3-state Potts model on the triangular lattice, with J₁ and J₃

The infinite triangular lattice consists of the integer points (x, y), with metric R² = x² + xy + y². Each site has one of 3 colours s, and H = Σ J δ(sᵢ, sⱼ), counting each pair once, with couplings labelled by symmetry class.

class | R² | example | pairs per site
1 | 1 | (0,0) to (1,0) | 3
3 | 4 | (0,0) to (2,0) | 3

Bound the ground-state energy per site, E₀, for (J₁, J₃) = (1, −1) and (−4, 3).

With spatial averages P = ⟨δ(sᵢ, sⱼ)⟩, the energy per site is E = 3J₁P₁ + 3J₃P₃. An inequality that holds in every state of a small cluster can be averaged over all the cluster's symmetry images. That makes it a linear constraint on these moments in any configuration, periodic or not. Below, a, b, c, … are the values on a cluster's sites, in order, and brackets give the classes of their pairs. Each step adds a constraint that the last optimum violates, and minimizes E again. The steps were picked from a wider search, with the final certificate known.

For (1, −1), E = 3P₁ − 3P₃. Term by term, E ≥ −3 at the moments (P₁, P₃) = (0, 1).
On the 5-site cluster a (1,−1), b (0,0), c (1,0), d (2,0), e (0,1) [ab, ac, bc, be, cd, ce in class 1; ad, ae, de in a further class 2, with R² = 3; bd in 3], weights 2, 3, 2, −1, 2 give ⟨Σ N²⟩ = 22 + 48P₁ − 6P₃ ≥ 9+9+4, or L₁ = 8P₁ − P₃ ≥ 0. Here N is the total weight of the sites of one colour, and 3 integers with a given sum have the least Σ N² when as equal as possible. It was −1 at the last optimum; now linear programming gives E ≥ −21/8 at (1/8, 1).
On the 5-site cluster a (0,0), b (1,0), c (2,0), d (0,1), e (1,1), with [ab] for δ(a, b), add these lines, whose means follow the arrows:
  2([ad] + [bd] + [be] + [ce] + [de]) + [ab] + [bc] → 12P₁
  −2[ac] → −2P₃
Over 3⁵ states the least sum is 0, so L₂ = 6P₁ − P₃ ≥ 0. It was −1/4; now E ≥ −5/2 at (1/6, 1).
The certificate is E + 5/2 = (1/2)L₂ + (5/2)(1 − P₃), in which no term is negative. From above, a search of periodic cells suggests colour 1 at (0,0); colour 2 at (0,1); otherwise colour 3, with periods (2,0), (0,2) (4-site 2×2 cell). Per cell 2 of 12 and 12 of 12 pairs are alike, which matches the optimum, so E₀ = −5/2.
Relative to the ordering energy (a uniformly random configuration’s energy minus this one’s), 5/2, the gap went 20%, 5.0%, 0, and dropping one constraint reopens it to 5.0% (L₂). For general couplings the multipliers are J₁/2 on L₂ and (−J₁ − 6J₃)/2 on (1 − P₃). Varying J₃ alone, the proof holds for J₃ ≤ −1/6. Above −1/6 the structure is beaten by colour 1 where x − y ≡ 0 mod 3; colour 2 for 2; otherwise colour 3 (3-site √3×√3 cell), with moments (0, 0).

For (−4, 3), E = −12P₁ + 9P₃. With L₁ and L₂, E ≥ −12 at (1, 0).
On (0,0), (1,0), (2,0) [ab, bc in 1; ac in 3], weights 1, −1, 1 give ⟨Σ N²⟩ = 3 − 4P₁ + 2P₃ ≥ 1, or L₃ = 1 − 2P₁ + P₃ ≥ 0. It was −1; now E ≥ −6 at (1/2, 0).
On a (1,−1), b (0,0), c (1,0), d (2,0), e (−1,1), f (0,1), g (1,1), k (0,2), add:
  −([ab] + [be] + [dg] + [gk]) − 2([ac] + [bc] + [bf] + [cd] + [cf] + [cg] + [ef] + [fg] + [fk]) → −22P₁
  3([ae] + [ag] + [bd] + [bk] + [dk] + [eg]) → 18P₃
Over 3⁸ states the least sum is −10, so L₄ = 5 − 11P₁ + 9P₃ ≥ 0. It was −1/2; now E ≥ −39/7 at (4/7, 1/7).
The certificate is E + 39/7 = (9/7)L₃ + (6/7)L₄. Take colour 1 where 4x − y ≡ 0, 1, 2, 5, 6, 17, 18 mod 21; colour 2 for 3, 4, 7, 8, 9, 12, 13; otherwise colour 3 (21-site √21×√21 cell). Per cell 36 of 63 and 9 of 63 pairs are alike, which matches the optimum, so E₀ = −39/7.
Relative to the ordering energy, −1 + 39/7 = 32/7, the gap went 141%, 9.4%, 0, and dropping one constraint reopens it to 9.4% (L₃) or 9.4% (L₄). As P₃ = 1/7 − (11/7)L₃ + (2/7)L₄, any configuration within ε of E₀ has 1/7 − (11/9)ε ≤ P₃ ≤ 1/7 + (1/3)ε.

The searches whose results were kept took 0.6 s.